Can He₄H⁸⁺ as a piece of the face-centred cubic lattice hold together at any size?

Nuclei 1–5, of charges 2, 2, 2, 2, 1, are fixed at (0,0,0), (0,1,1), (1,0,1), (1,1,2) and (2,2,2), in units of a/√2. An electron in ℝ³, at distances r₁, …, r₅ from them, has H = −½Δ − 2/r₁ − 2/r₂ − 2/r₃ − 2/r₄ − 1/r₅ in atomic units. Does its ground energy E(a), plus the nuclear repulsion, ever fall below He⁺'s −2? If the charges are multiplied by t, below which t* does some size fall under the scaled atom's −2t²?

Bounds are rounded outwards (lower ones down, upper ones up), with coefficients of −1/a² rounded up and sizes after "up to" rounded down. The gap comes from the printed bounds.

The point group Cs makes the sites within {2,3} equivalent. The repulsion is u/a with u = 22/1 + 8/1.73 + 2/2.45, which with exact distances is between 27.4 and 27.5. So He₄H⁸⁺ can be bound only where B = a(−2 − E) exceeds u.

Large a. For any vector field F, ‖∇ψ + Fψ‖² ≥ 0 shows that E is above the least value of W = potential + ½div F − ½F². Take F radial, of size Z(1 − r²/(0.5a)²), within 0.5a of each nucleus Z, and zero elsewhere. There the other charges Z′, at distances xa, attract by at most Φ/a + Gr/a², with Φ = Σ Z′/x and G = Σ Z′/(x(x − 0.5)). So W ≥ −Z²/2 − Φ/a − Gr/a² + (Z²r²/2 − 2Zr)/(0.5a)². Minimizing over r leaves −Z²/2 − Φ/a − (2 + 0.25G/Z)²/(0.5a²). Outside, W is harmonic, and it jumps up on leaving a sphere, so it is no lower. With exact distances and Φ and G rounded up, E is above the least of these:
site 1: Φ = 4/1 + 2/1.73 + 1/2.45 ≈ 5.57 and G = 4/(1×0.5) + 2/(1.73×1.23) + 1/(2.45×1.95) ≈ 9.15, giving −2 − 5.57/a − 19.8/a²;
site 2: Φ = 6/1 + 1/1.73 ≈ 6.58 and G = 6/(1×0.5) + 1/(1.73×1.23) ≈ 12.47, giving −2 − 6.58/a − 25.4/a²;
site 4: Φ = 5/1 + 2/1.73 ≈ 6.16 and G = 5/(1×0.5) + 2/(1.73×1.23) ≈ 10.94, giving −2 − 6.16/a − 22.7/a²;
site 5: Φ = 2/1 + 4/1.73 + 2/2.45 ≈ 5.13 and G = 2/(1×0.5) + 4/(1.73×1.23) + 2/(2.45×1.95) ≈ 6.3, giving −0.5 − 5.13/a − 25.6/a².

Small a. E rises with a (Lieb–Simon) from the united atom's −40.5, so B ≤ u up to a = 27.4/38.5 ≥ 0.71. Birman–Schwinger floors carry that on. They keep one shell of Sturmians a site, and overstate the attraction by giving all later shells the next one's strength, 1/2:
E(0.71) ≥ −16.4 covers a ≤ 27.4/14.4, so up to 1.9.
From 1.9 on, the large-a formula gives B ≤ 20.0 ≤ 27.4. So no size of this He₄H⁸⁺ is bound. It takes one step with one shell (10 ms) and one step with 2 shells (10 ms).

Charges times t, at size a/t, have t² times the energy and t³ times the repulsion, so t* = sup B/u. (Below it the cluster beats one atom and bare nuclei, though it may still break up in other ways.) The floors below use 10 shells, or where starred Neumann bracketing with a sphere around each nucleus. Between rows E rises, and a²E lies above its chord, being a minimum of functions linear in a. That gives a ceiling on B throughout the stretch from the row before. The last column, from Gaussians, is uncertified.
a | E ≥ | B ≤ | B ≤, throughout | B ≈
0.25 | −22.35 | 5.09 | 5.59 | 5.08
0.5 | −15.16 | 6.58 | 6.58 | 6.57
0.75 | −11.61 | 7.21 | 7.21 | 7.20
1 | −9.481 | 7.49 | 7.49 | 7.47
1.25 | −8.060 | 7.58 | 7.58 | 7.56
1.5 | −7.046 | 7.57 | 7.60 | 7.54
2 | −5.709 | 7.42 | 7.59 | 7.36
2.5 | −4.897 | 7.25 | 7.42 | 7.11
3 | −4.388 | 7.17 | 7.26 | 6.89
4 | −3.864 | 7.46 | 7.50 | 6.67
5 | −3.637 | 8.19 | 8.19 | 6.61
6 | −3.532 | 9.20 | 9.20 | 6.59
7.5 | −3.302* | 9.77 | 9.78 | 6.58
10 | −2.896* | 8.96 | 9.82 | 6.58
Beyond 10, the large-a formula gives B ≤ 9.12. At a = 1.25 a Sturmian trial function has E ≤ −8.024, so B reaches 7.53. The ceiling 9.82 comes from 7.5 ≤ a ≤ 10, where B is really about 6.58, so most of the slack there is in the floors. So 7.53/27.5 ≤ t* ≤ 9.82/27.4, or t* is in [0.273, 0.359], a gap of 32% of the lower end.